Freezing one spin at a time: a lower bound for a C₁₃H₁₃ anion with one hexagon in the Hubbard model

The neutral parent is C₁₃H₁₃, with the SMILES [CH2]C(=C)C1=CC(=C)C(=C)C(C=C)=C1. Its 13 carbons, numbered in that order, have one π orbital each, and the 13 bonds are 1–2–3, 4–5–6–7, 8–9, 10–11–12, 2–4, 4–13, 6–8, 8–10 and 10–13. The Hamiltonian is H = −t Σ hᵢⱼ + U Σ nᵢ↑nᵢ↓, where hᵢⱼ = Σσ (c†ᵢσ cⱼσ + h.c.) hops along a bond. Here t = 1 and U = 3, so energies are in units of t.

We bound E₀, the lowest energy of this finite lattice model with 14 π electrons, from below using only 13×13 matrices.

Bounds are rounded outwards (lower ones down, upper ones up), unless marked “about”. Gaps and percentages come from the printed numbers.

The Hückel levels are ±2.357, ±1.830, ±1.527, ±1, ±0.836, ±0.257 and 0, so 14 free electrons close a shell below a gap of 0.257. Minimizing the one-body part and the interaction separately gives about −12.61. From above, the best determinant found, which breaks spin symmetry with |n↑ − n↓| up to 0.81, gives −5.228 and a matrix-product state of bond dimension 200 gives E₀ ≤ −6.551, a correlation energy of 1.323.

Every multiplet has a state with seven electrons of each spin. Write H = H↑ + H↓, where H↑ has the up spins' one-body terms and half of the interaction. The down electrons don't move in H↑ (a Falicov–Kimball model), so its minimum is found by freezing them on seven atoms, raising those by 1.5, and filling the lowest seven levels. H↓ has the same minimum. There are 1,716 patterns, in 1,254 symmetry classes, and all were bounded in interval arithmetic in 0.1 s. These are the lowest eight and the highest two. A bond is cut if just one of its ends holds a frozen electron.

frozen on | equivalent patterns | bonds cut | moving electrons there | energy ≥
{2, 5, 6, 7, 8, 11, 13} | 1 | 10 | 2.05 | −3.8807
{2, 4, 5, 7, 8, 11, 13} | 1 | 10 | 2.06 | −3.8558
{2, 5, 7, 8, 10, 11, 13} | 1 | 10 | 2.06 | −3.8439
{2, 4, 6, 8, 9, 10, 12} | 1 | 9 | 2.12 | −3.7996
{2, 4, 6, 9, 10, 12, 13} | 1 | 10 | 2.11 | −3.7731
{2, 4, 6, 9, 10, 11, 12} | 1 | 10 | 2.15 | −3.7722
{2, 4, 5, 6, 9, 10, 12} | 1 | 10 | 2.12 | −3.7665
{2, 5, 6, 7, 8, 12, 13} | 1 | 9 | 2.12 | −3.7631
{1, 2, 3, 6, 7, 11, 12} | 1 | 4 | 2.84 | −2.8543
{1, 2, 3, 8, 9, 11, 12} | 1 | 4 | 2.87 | −2.8379

With {2, 5, 6, 7, 8, 11, 13} frozen, the filled levels are −1.605, −1.203, −0.606, −0.500, −0.152, 0 and 0.186, and the next is 1.544. Before rounding, the filled levels add up to the table's first energy, so E₀ ≥ 2×(−3.8807) = −7.7614. That closes 80% of the distance from −12.61 to the upper bound and leaves 91% of the correlation energy.

Nothing yet makes the frozen and the moving electrons share one density, as the two spins do at Sᶻ = 0 in any multiplet. Adding Σ wᵢ(nᵢ↑ − nᵢ↓) to H↑ and subtracting it from H↓ leaves H unchanged, and keeps the halves mirror images. A moving electron now pays wᵢ and a frozen one −wᵢ. The table gives mean densities per spin and atom for the pattern above, each rounded on its own, and tuned values of w, with w₁ = 0.

equivalent atoms | frozen | moving | trial state | w
1, 3 | 0 | 0.88 | 0.51 | 0
2 | 1 | 0.29 | 0.51 | −0.18
4 | 0 | 0.74 | 0.56 | −0.17
5 | 1 | 0.26 | 0.55 | −0.1
6 | 1 | 0.52 | 0.54 | −0.17
7 | 1 | 0.24 | 0.55 | −0.02
8 | 1 | 0.30 | 0.54 | −0.16
9 | 0 | 0.86 | 0.56 | −0.02
10 | 0 | 0.74 | 0.56 | −0.14
11 | 1 | 0.24 | 0.52 | −0.14
12 | 0 | 0.84 | 0.53 | −0.06
13 | 1 | 0.22 | 0.55 | −0.11

lowest patterns now | bonds cut | filled levels' sum ≥ | Σw over the pattern | energy ≥
{1, 3, 5, 8, 10, 12, 13} | 9 | −4.1834 | −0.57 | −3.6134
{2, 5, 7, 8, 10, 12, 13} | 11 | −4.3818 | −0.77 | −3.6118
{2, 5, 7, 8, 9, 10, 12} | 10 | −4.2916 | −0.68 | −3.6116
{2, 5, 6, 7, 9, 10, 12} | 10 | −4.3008 | −0.69 | −3.6108
{1, 3, 5, 8, 11, 12, 13} | 10 | −4.1808 | −0.57 | −3.6108
{1, 4, 6, 9, 10, 12, 13} | 10 | −4.2793 | −0.67 | −3.6093

So E₀ ≥ 2×(−3.6134) = −7.2268, and the gap shrinks by 44%, to 51% of the correlation energy. For other U and electron numbers N the same steps give:

U | N | a lowest pattern at w = 0 | bonds cut | E₀ ≥ | with tuned w | E₀ ≤ (determinant)
−4 | 14 | {1, 3, 4, 6, 9, 10, 12} | 13 | −36.442 | −36.224 | −33.975
0.5 | 14 | {2, 5, 6, 7, 8, 11, 13} | 10 | −13.968 | −13.800 | −13.678
2 | 14 | {2, 5, 6, 7, 8, 11, 13} | 10 | −9.954 | −9.519 | −8.276
4 | 14 | {2, 5, 6, 7, 8, 11, 13} | 10 | −5.822 | −5.226 | −2.817
8 | 14 | {2, 5, 6, 7, 8, 11, 13} | 10 | 0.467 | 1.059 | 3.764
16 | 14 | {2, 5, 6, 7, 8, 11, 13} | 10 | 10.270 | 10.657 | 13.068
3 | 12 | {1, 3, 4, 9, 10, 12} | 10 | −10.762 | −10.227 | −8.228
3 | 16 | {2, 4, 5, 6, 8, 10, 11, 13} | 5 | −3.408 | −2.167 | −0.504